Vibrational levels v = 0 to 5 of ⁷Li⁸⁰Se

The ²Π state of ⁷Li⁸⁰Se, not rotating and with electron spin ignored, is modelled in cm⁻¹ on the whole line by

H = −3.764 d²/dx² + V, V = 17260y² + 400y³ + 1400y⁴ + 1200y⁵ + 1100y⁶, y = 1 − e⁻ˣ < 1.

Here x = 1.2(r − 2.28) for a bond length r in Å, and the reduced mass 6.4498 u gives the kinetic coefficient K = 3.764. V was fitted to B3LYP/def2-TZVPP energies from 1.93 to 2.88 Å (rms error 0.8 cm⁻¹ about its unrounded minimum) and made to keep a single well outside that range; the rounded numbers define H.

Enclose the eigenvalues E₀ < … < E₅. Could a single Morse curve have these 6 levels? All claims are about this model, not about experiment.

Bounds, including derived ones and any figure marked "at least", are rounded outwards (lower ones down, upper ones up). Unless stated otherwise, widths and differences come from the printed numbers.

A lower bound on E₅ from a trial function needs one on E₆ first. The Morse curve M = 17500(y + 0.002)² − 20 lies under V, since V − M ≈ 19.93 − 70y − 240y² + 400y³ + 1400y⁴ + 1200y⁵ + 1100y⁶ is never negative for y ≤ 1 (Sturm's theorem). Its levels, 514.3296(v + ½) − 3.764(v + ½)² − 20, are lower bounds by the min–max principle: E₀ ≥ 236.2, E₁ ≥ 743.0, E₂ ≥ 1242.2, E₃ ≥ 1734.0, E₄ ≥ 2218.2, E₅ ≥ 2694.9 and E₆ ≥ 3164.1.

As trial functions take φ_v = exp(−(67.8 − v)x − 68.2e⁻ˣ) L_v^(135.6 − 2v)(136.4e⁻ˣ), with L a Laguerre polynomial. They are the eigenfunctions of a Morse curve close to 17507(y + 0.00147)², and their mean energies ε and variances σ² are rational. Kato's inequalities, ε − σ²/(β − ε) ≤ E_v ≤ ε + σ²/(ε − α) for E_(v−1) ≤ α < ε < β ≤ E_(v+1), pass each level's best bound so far to its neighbour. Going down, the first step is 2709.7959 − 103.59/(3164.1 − 2709.7959) for E₅. Going up from E₀ ≤ 254.228, the first step is 757.6669 + 39.09/503.4389 for E₁.

v | ε | σ² | lower | upper
0 | 254.2272 | 17.26 | 254.192 | 254.228
1 | 757.6669 | 39.09 | 757.588 | 757.745
2 | 1254.8635 | 43.90 | 1254.774 | 1254.952
3 | 1745.8995 | 39.15 | 1745.818 | 1745.980
4 | 2230.8525 | 46.65 | 2230.755 | 2230.949
5 | 2709.7959 | 103.59 | 2709.567 | 2710.013

Lehmann's method uses all functions at once: if (H − λ)(H − 3164.1) is negative on a j-dimensional space, at least j levels lie between λ and 3164.1, and as at most 6 lie below that, E_(6−j) > λ. Take exp(−(62.8 + k)x − 68.2e⁻ˣ) for k = 0, …, N − 1, which span φ₀ to φ₅ at N = 6. With Ritz values from above, the widths, in parts per million of the fundamental (503.5 cm⁻¹), are as follows. The first row is the table above, and the others are taken before rounding. Only the first row's time includes optimizing the exponents.

functions | E₀ | E₁ | E₂ | E₃ | E₄ | E₅ | time
one each | 71 | 310 | 350 | 320 | 390 | 890 | 800 ms
N = 6 | 0.0010 | 0.016 | 0.42 | 29 | 78 | 400 | 9 ms
N = 10 | <0.001 | <0.001 | <0.001 | 0.0040 | 0.018 | 21 | 10 ms
N = 14 | <0.001 | <0.001 | <0.001 | <0.001 | <0.001 | 0.0038 | 10 ms

Combining the same 6 functions divides the width by 71000 for E₀, and by 2.2 for E₅. For v = 2 and 3, ε is provably below E_v (by up to 0.0073), so the mean alone would have been a false upper bound. The best of these enclosures for ⁷Li⁸⁰Se, rounded outwards, are:

v | E_v | E_v − 2E_(v−1) + E_(v−2)
0 | [254.19640, 254.19641] | –
1 | [757.65379, 757.65380] | –
2 | [1254.86779, 1254.86780] | [−6.24341, −6.24337]
3 | [1745.90678, 1745.90679] | [−6.17503, −6.17499]
4 | [2230.83271, 2230.83272] | [−6.11308, −6.11304]
5 | [2709.70140, 2709.70141] | [−6.05726, −6.05722]

A Morse spectrum has equal second differences, so these levels are not one. Extrapolating it from the lowest three gives 10E₂ − 15E₁ + 6E₀ for v = 5. That lies in [2709.04930, 2709.04961], and is too low by at least 0.65 cm⁻¹.

Gaps and ratios use the printed bounds unless stated. Intermediate decimals and uncertified values are each rounded from full precision.